Exactly solvable pieces for the spin-1/2 Heisenberg model on the rhombus-decorated Union Jack lattice, J = (1/3, 1, 1)

Spins 1/2 sit on the infinite Union Jack lattice with every bond replaced by two paths of two bonds. Its 2D cell has 14 sites (A, B, C1 to C4, D1 to D8), and C1(−1,0) is C1 shifted by (−1,0) cells. Each cell's 24 bonds form three symmetry classes:
class 1, J₁ = 1/3: A–C1, A–C1(−1,0), A–C2, A–C2(0,1), A–C3, A–C3(0,−1), A–C4, A–C4(1,0) (making a connected net)
class 2, J₂ = 1: A–D1, A–D2(−1,0), A–D3(−1,0), A–D4(−1,−1), A–D5(0,−1), A–D6(0,−1), A–D7, A–D8 (making eight-arm stars)
class 3, J₃ = 1: B–D1, B–D2, B–D3, B–D4, B–D5, B–D6, B–D7, B–D8(1,1) (making eight-arm stars)
H = Σ J Sᵢ·Sⱼ counts each bond once, with ħ = 1. Bound the ground-state energy per site, e.

Decimal bounds are rounded outwards (lower ones down, upper ones up). Gaps and percentages come from the printed numbers.

Let cₖ be the mean of ⟨S·S⟩ over class k. The classes have 4/7, 4/7 and 4/7 bonds per site, so e = (4/21)c₁ + (4/7)c₂ + (4/7)c₃. An operator inequality on a small piece, averaged over its symmetry copies, constrains c₁, c₂ and c₃ in any state. Minimizing e under such constraints gives a lower bound. A piece's sites are numbered as listed, and a sum of spins shares its letter with its quantum number.

Single bonds allow −3/4 ≤ c₁, c₂, c₃ ≤ 1/4, so e ≥ −1, with the optimum c = (−3/4, −3/4, −3/4).

Stars.
(a) On the eight-arm star {A, D1, D7, D8, D2(−1,0), D3(−1,0), D5(0,−1), D6(0,−1), D4(−1,−1)}, K = S₂+…+S₉ and T = S₁+K give S₁·K = (1/2)T(T+1) − (1/2)K(K+1) − 3/8, with minimum −5/2 at (K, T) = (4, 7/2) (next −2 at (3, 5/2), then −3/2 at (2, 3/2)). Its eight bonds of class 2 give 8c₂ ≥ −5/2, which the last optimum's −6 violates.
(b) The eight-arm star {B, D1, D2, D3, D4, D5, D6, D7, D8(1,1)} has the levels of (a). Its eight bonds of class 3 give 8c₃ ≥ −5/2, which the last optimum's −6 violates.
(c) On the 16-arm star {A, C1, C2, C3, C4, D1, D7, D8, C1(−1,0), C2(0,1), C3(0,−1), C4(1,0), D2(−1,0), D3(−1,0), D5(0,−1), D6(0,−1), D4(−1,−1)}, K = S₂+…+S₁₇ and T = S₁+K give S₁·K = (1/2)T(T+1) − (1/2)K(K+1) − 3/8, with minimum −9/2 at (K, T) = (8, 15/2) (next −4 at (7, 13/2), then −7/2 at (6, 11/2)). Its eight class-1 and eight class-2 bonds give 8c₁ + 8c₂ ≥ −9/2, which the last optimum's −12 violates.
By (a), (b) and (c), e = (1/21)(8c₂) + (1/14)(8c₃) + (1/42)(8c₁ + 8c₂) ≥ −5/42 − 5/28 − 3/28 = −17/42, now at c = (−1/4, −5/16, −5/16).

Complete multipartite pieces.
(d) On the square {A, B, D1, D7} (opposite corners first), K = S₁+S₂, L = S₃+S₄ and T = K+L give K·L = (1/2)T(T+1) − (1/2)L(L+1) − (1/2)K(K+1), with minimum −2 at (K, L, T) = (1, 1, 0) (next −1 at (1, 1, 1)). Its bonds 1–3, 1–4 (class 2) and 2–3, 2–4 (class 3) give 2c₂ + 2c₃ ≥ −2, which the last optimum's −5/4 satisfies.
They gain nothing, as c = (−1/4, −5/16, −5/16) still satisfies both inequalities kept for these pieces. The other is 4c₁ ≥ −2, from equal weights on the square {A, A(1,0), C1, C4(1,0)} (opposite corners first).

Trial states give upper bounds.
Put C1, C2, C3, C4, D1, D2, D3, D4, D5, D6, D7 and D8 down and A and B up in every cell. Then 8 of 8, 8 of 8 and 8 of 8 bonds are antiparallel, so c = (−1/4, −1/4, −1/4) and e ≤ −1/3 < −0.3333.
On each antiparallel bond of class 2 or 3, with i up and j down, now apply exp(−2iθ SˣᵢSʸⱼ), and write s = sin θ, u = cos θ. These gates commute, and a partner of spin S shortens a site's mean spin by u^(2S). Summing 2S over a site's partners gives m = 8 (A, B), 0 (C1, C2, C3, C4) and 2 (D1, D2, D3, D4, D5, D6, D7, D8). With g = uᵐ⁻¹, a gated bond's ⟨S·S⟩ is multiplied by gᵢgⱼ + s(gᵢ + gⱼ), and any other's by u^(2S) for each partner that its ends don't share:
  c₁ = −(1/4)u⁸
  c₂ = −(1/4)u⁸ − (1/4)su − (1/4)su⁷
  c₃ = −(1/4)u⁸ − (1/4)su − (1/4)su⁷
At s = 0.19, c ≈ (−0.2158, −0.3042, −0.3042) and e ≤ −0.3887.

Each row keeps the pieces above it, except in the last column. Gaps run from the exact fractions above to the −0.3887 of the gated state, relative to its magnitude.
pieces added | inequalities kept for these pieces (the strongest for each left side) | e ≥ | gap | e ≥ from these and single bonds
single bonds | 6 | −1.0000 | 157% | −1.0000
stars | 5 | −0.4048 | 4.1% | −0.4048
complete multipartite pieces | 2 | −0.4048 | 4.1% | −0.6667
The last column also rests on:
  for complete multipartite pieces, e = (2/7)(2c₂ + 2c₃) + (1/21)(4c₁) ≥ −4/7 − 2/21 = −2/3
Of the inequalities kept in all rows together, two aren't printed above, as no bound in the table needs them.

So −0.4048 ≤ e ≤ −0.3887. The gated state leaves slack 0.0664 in (a), 0.0664 in (b) and 0.3400 in (c). Multiplied by 1/21, 1/14 and 1/42, that is 20%, 29% and 50% of the gap of 0.0161 (99% in all, owing to rounding). With e ≤ −0.3887, single bonds and the lettered inequalities force −0.293 ≤ c₁ ≤ −0.165; −0.313 ≤ c₂ ≤ −0.270; −0.313 ≤ c₃ ≤ −0.284. Separable pairs have c₂ ≥ −1/4 and c₃ ≥ −1/4, so there are entangled bonds in classes 2 and 3.

Varying J₁ alone also uses:
  8c₁ ≥ −5/2, from equal weights on the eight-arm star {A, C1, C2, C3, C4, C1(−1,0), C2(0,1), C3(0,−1), C4(1,0)}
The bound is then a broken line:
J₁ | optimal c | e ≥
0 to 1 | (−1/4, −5/16, −5/16) | −5/14 − (1/7)J₁
1 to 2 | (−5/16, −1/4, −5/16) | −9/28 − (5/28)J₁